Consistent marginals for the spin-(½, 3/2) XY chain with single-ion anisotropy

Each cell n ∈ ℤ has spins aₙ and bₙ of lengths ½ and 3/2 (ħ = 1), and

H = Σₙ [aˣₙbˣₙ + bˣₙaˣₙ₊₁ + 0.5 (aʸₙbʸₙ + bʸₙaʸₙ₊₁) + 2 (bᶻₙ)²].

Bound the ground-state energy per cell, e, by requiring a cluster's density matrix to look translation invariant.

Gaps and percentages come from the printed, rounded numbers, unless stated otherwise.

On the consecutive sites b₁, a₂, b₂, a₃, b₃ (written b₁…b₃), sharing each term equally among its copies gives

K = (1/2) (aˣ₂bˣ₂ + aˣ₃bˣ₃ + bˣ₁aˣ₂ + bˣ₂aˣ₃) + (1/4) (aʸ₂bʸ₂ + aʸ₃bʸ₃ + bʸ₁aʸ₂ + bʸ₂aʸ₃) + (2/3) [(bᶻ₁)² + (bᶻ₂)² + (bᶻ₃)²],

whose translates add up to H. The sectors of K begin at −0.72582 for even parity of the number of steps down from all spins up and −0.72582 for odd. So e ≥ −0.7259 (bounds are verified and rounded outwards). Averaged over translations, the true state has the same reduced density matrix (marginal) on b₁a₂b₂ and b₂a₃b₃, and minimizing ⟨K⟩ under that condition raises the bound to −0.7067. To see what matters, each row below requires one more operator to have the same mean on all its copies in the cluster. Each was picked for its gain and simplicity, from up to 13 tried at that step.

operator | copies' means in the previous optimal density matrix | e ≥ | part of the full gain so far | lost if only this row is dropped (from unrounded values)
(bᶻₙ)² | 0.279, 0.334, 0.279 | −0.7165 | 49% | 43%
aˣₙbˣₙ | −0.569, −0.593 | −0.7144 | 60% | 13%
aʸₙbʸₙ | −0.114, −0.193 | −0.7106 | 80% | under 0.1%
bˣₙaˣₙ₊₁ | −0.591, −0.579 | −0.7094 | 86% | 9%
(bᶻₙ)³aᶻₙ₊₁ | −0.040, −0.027 | −0.7080 | 93% | 7%
aᶻₙ(bᶻₙ)³ | −0.030, −0.037 | −0.7073 | 97% | 4%
(bˣₙ)² | 1.965, 1.958, 1.965 | −0.7071 | 98% | 0.9%

The multipliers of these conditions add terms that cancel between translates. Rounded, they give the certificate

K′ = 0.76 aˣ₂bˣ₂ + 0.24 aˣ₃bˣ₃ + 0.24 bˣ₁aˣ₂ + 0.76 bˣ₂aˣ₃ + 0.26 aʸ₂bʸ₂ + 0.24 aʸ₃bʸ₃ + 0.25 bʸ₁aʸ₂ + 0.25 bʸ₂aʸ₃ + 0.12 (bᶻ₁)² + 1.76 (bᶻ₂)² + 0.12 (bᶻ₃)² − 0.22 (bᶻ₁)³aᶻ₂ + 0.22 (bᶻ₂)³aᶻ₃ + 0.2 aᶻ₂(bᶻ₂)³ − 0.2 aᶻ₃(bᶻ₃)³ + 0.02 (bˣ₁)² − 0.04 (bˣ₂)² + 0.02 (bˣ₃)².

The sectors of K′ begin at −0.70715 for even parity and −0.70715 for odd. So e ≥ −0.7072. The last row's −0.7071 uses the multipliers before rounding, and the full −0.7067 uses all the conditions, in separate certificates.

Matrix-product states of bond dimension χ give e ≤ −0.6982 (χ = 2), −0.6999 (χ = 4) and −0.69999 (χ = 8 to 32). The best product state found has −0.64575, so the correlation energy is about 0.05424. The table's three lower bounds impose no condition, equal means for the terms of H, and equal marginals. The gap from the third to −0.69999 is given relative to the correlation energy.

best cluster tried of each length | states | no condition | terms of H | marginals | gap | time
b₁a₂b₂ | 32 | −0.736 | −0.736 | −0.736 | 66% | 0.03 s
a₁…b₂ | 64 | −0.757 | −0.736 | −0.736 | 66% | 0.05 s
b₁…b₃ | 256 | −0.7259 | −0.7087 | −0.7067 | 12% | 0.6 s
a₁…b₃ | 512 | −0.727 | −0.7074 | −0.7067 | 12% | 3 s

Hence −0.7067 ≤ e ≤ −0.69999. The lower bound comes from the marginals on a₁…b₃, by a separate certificate that is not printed. On a₁…b₃, operators outside H close 9% of the gap left at −0.7074.

uncertified mean | optimum on 5 spins | on 6 | trial state
aˣₙbˣₙ | −0.585 | −0.585 | −0.595
bˣₙaˣₙ₊₁ | −0.585 | −0.585 | −0.595
aʸₙbʸₙ | −0.134 | −0.134 | −0.113
bʸₙaʸₙ₊₁ | −0.134 | −0.134 | −0.113
(bᶻₙ)² | 0.299 | 0.299 | 0.301
(bᶻₙ)³aᶻₙ₊₁ | −0.031 | −0.031 | −0.029
aᶻₙ(bᶻₙ)³ | −0.031 | −0.031 | −0.029
(bˣₙ)² | 1.959 | 1.959 | 1.969

The optimum has entropy 1.00 bits on b₁…b₃ but 1.18 on b₁a₂b₂, a drop that no translation-invariant state can have. On a₁…b₃ the drop is 1.2 bits.

With coefficient g on O = (bᶻₙ)², equal marginals within b₁…b₃ and freshly optimized trial states with χ ≤ 16 give:

g | e ≥ | e ≤ | product state | gap | ⟨O⟩ at the optimum | in the trial state
0.5 | −1.2413 | −1.2400 | −1.1979 | 3.1% | 0.475 | 0.479
1 | −1.0336 | −1.0302 | −0.9821 | 7.1% | 0.370 | 0.375
2 | −0.7067 | −0.69999 | −0.64575 | 12% | 0.299 | 0.301
3 | −0.4212 | −0.4125 | −0.3556 | 15% | 0.276 | 0.277
4 | −0.1509 | −0.1411 | −0.0826 | 17% | 0.266 | 0.267